A waveguide of width 3 with three bulges

x | 0 | 4 | 6 | 12 | 14 | 18 | 22 | 26 | 29
ceiling | 3 | 5 | 4 | 0 | −1 | 3 | 1 | 0 | −2
floor | 0 | −1 | −2 | −3 | −4 | −3 | −2 | −4 | −5

Two hard walls run straight between these heights, and level beyond them. Bound the eigenvalues λₙ of −∇² below the continuum.

Bounds are rounded outwards (lower ones down, upper ones up), and all levels with the potential V are rounded down. Gaps and percentages come from the printed numbers.

The continuum's edge is π²/9 = 1.096623. A cross-section of width w costs at least V = π²/w², so the lowest level of −f″ + Vf is a lower bound. Trial states f(x) times the local transverse ground state instead see W = V + (π²(a² + ab + b²)/3 + (a − b)²/4)/w², where a and b are the floor's and ceiling's slopes. So every level of −f″ + Wf is an upper bound (Born–Huang).

x | w | a, b | Ww²
0 to 4 | 3 to 6 | −1/4, 1/2 | 17π²/16 + 9/64 = 10.63
4 to 6 | 6 | −1/2, −1/2 | 5π²/4 = 12.34
6 to 12 | 6 to 3 | −1/6, −2/3 | 43π²/36 + 1/16 = 11.85
12 to 14 | 3 | −1/2, −1/2 | 5π²/4 = 12.34
14 to 18 | 3 to 6 | 1/4, 1 | 23π²/16 + 9/64 = 14.33
18 to 22 | 6 to 3 | 1/4, −1/2 | 17π²/16 + 9/64 = 10.63
22 to 26 | 3 to 4 | −1/2, −1/4 | 55π²/48 + 1/64 = 11.32
26 to 29 | 4 to 3 | −1/3, −2/3 | 34π²/27 + 1/36 = 12.46

At the energy edge − κ², the solution that decays on the left starts with f′/f = κ. By Sturm, a level lies lower exactly if f has a node or ends with f′/f < −κ. In unit steps, integrate with each step's least V at κ = 0.85, and with its largest W at κ = 0.77. The integration carries unrounded values.

to x | w there | least V | f′/f | largest W | f′/f
1 | 15/4 | 0.702 | 0.648 | 1.181 | 0.812
2 | 9/2 | 0.487 | 0.466 | 0.756 | 0.597
3 | 21/4 | 0.358 | 0.306 | 0.525 | 0.388
4 | 6 | 0.274 | 0.154 | 0.386 | 0.189
5 | 6 | 0.274 | 0.044 | 0.343 | 0.015
6 | 6 | 0.274 | −0.057 | 0.343 | −0.152
7 | 11/2 | 0.274 | −0.171 | 0.392 | −0.319
8 | 5 | 0.326 | −0.265 | 0.474 | −0.516
9 | 9/2 | 0.395 | −0.332 | 0.585 | −0.876
10 | 4 | 0.487 | −0.328 | 0.741 | −3.504
11 | 7/2 | 0.617 | −0.149 | 0.967 | node
12 | 3 | 0.806 | 0.264 | 1.317 | –
13 | 3 | 1.097 | 0.701 | 1.371 | –
14 | 3 | 1.097 | 0.821 | 1.371 | –
15 | 15/4 | 0.702 | 0.641 | 1.592 | –
16 | 9/2 | 0.487 | 0.464 | 1.019 | –
17 | 21/4 | 0.358 | 0.305 | 0.708 | –
18 | 6 | 0.274 | 0.153 | 0.520 | –
19 | 21/4 | 0.274 | 0.043 | 0.386 | –
20 | 9/2 | 0.358 | 0.026 | 0.525 | –
21 | 15/4 | 0.487 | 0.132 | 0.756 | –
22 | 3 | 0.702 | 0.382 | 1.181 | –
23 | 13/4 | 0.934 | 0.647 | 1.258 | –
24 | 7/2 | 0.806 | 0.654 | 1.072 | –
25 | 15/4 | 0.702 | 0.597 | 0.924 | –
26 | 4 | 0.617 | 0.529 | 0.805 | –
27 | 11/3 | 0.617 | 0.506 | 0.926 | –
28 | 10/3 | 0.734 | 0.570 | 1.121 | –
29 | 3 | 0.888 | 0.679 | 1.384 | –

The first ends above −0.85 with no node, so no level is below 0.3741. The second has a node, so λ₁ ≤ 0.5038. These and finer steps give these levels, where with V only the first is a bound:

step | levels with V | with W
1 | 0.3788, 0.4593, 0.6233, 0.7702, 0.8526, 0.9036, 1.09115 | 0.4976, 0.7002, 0.8173, 1.0593
1/4 | 0.3957, 0.4982, 0.6617, 0.8202, 0.9054, 0.9531 | 0.4700, 0.6284, 0.7609, 0.9959, 1.0567
1/32 | 0.4013, 0.5114, 0.6740, 0.8351, 0.9229, 0.9693 | 0.4631, 0.6110, 0.7462, 0.9782, 1.0403, 1.096286

Cutting off a lead 1.5 widths down with a Robin wall of coefficient κ leaves a tail that costs at least its threshold minus κ². So λₙ is at least the smaller of that and the cut region's n-th level, which finite elements bound by Lehmann–Goerisch. The same functions, with tails that decay at the rate κ, give upper bounds. Binding is the edge minus the upper bound.

n | κ | lower | upper | binding/edge | gap/binding
1 | 0.8036 | 0.450613 | 0.450614 | 58.9% | 0.00015%
2 | 0.7167 | 0.582746 | 0.582748 | 46.9% | 0.00039%
3 | 0.6204 | 0.711587 | 0.711588 | 35.1% | 0.00026%
4 | 0.3709 | 0.958983 | 0.958986 | 12.6% | 0.0022%
5 | 0.3159 | 0.996780 | 0.996782 | 9.10% | 0.0020%
6 | 0.2331 | 1.04224 | 1.04226 | 4.96% | 0.037%

Neumann cuts at x = 0 and 29 leave level 7 at or above 1.223, so exactly six levels lie below the edge. Of the binding energies of the first six, in steps of 1/32, V gives 108%, 114%, 110%, 190%, 174% and 234%, and W gives 98%, 95%, 91%, 86%, 56% and 1%.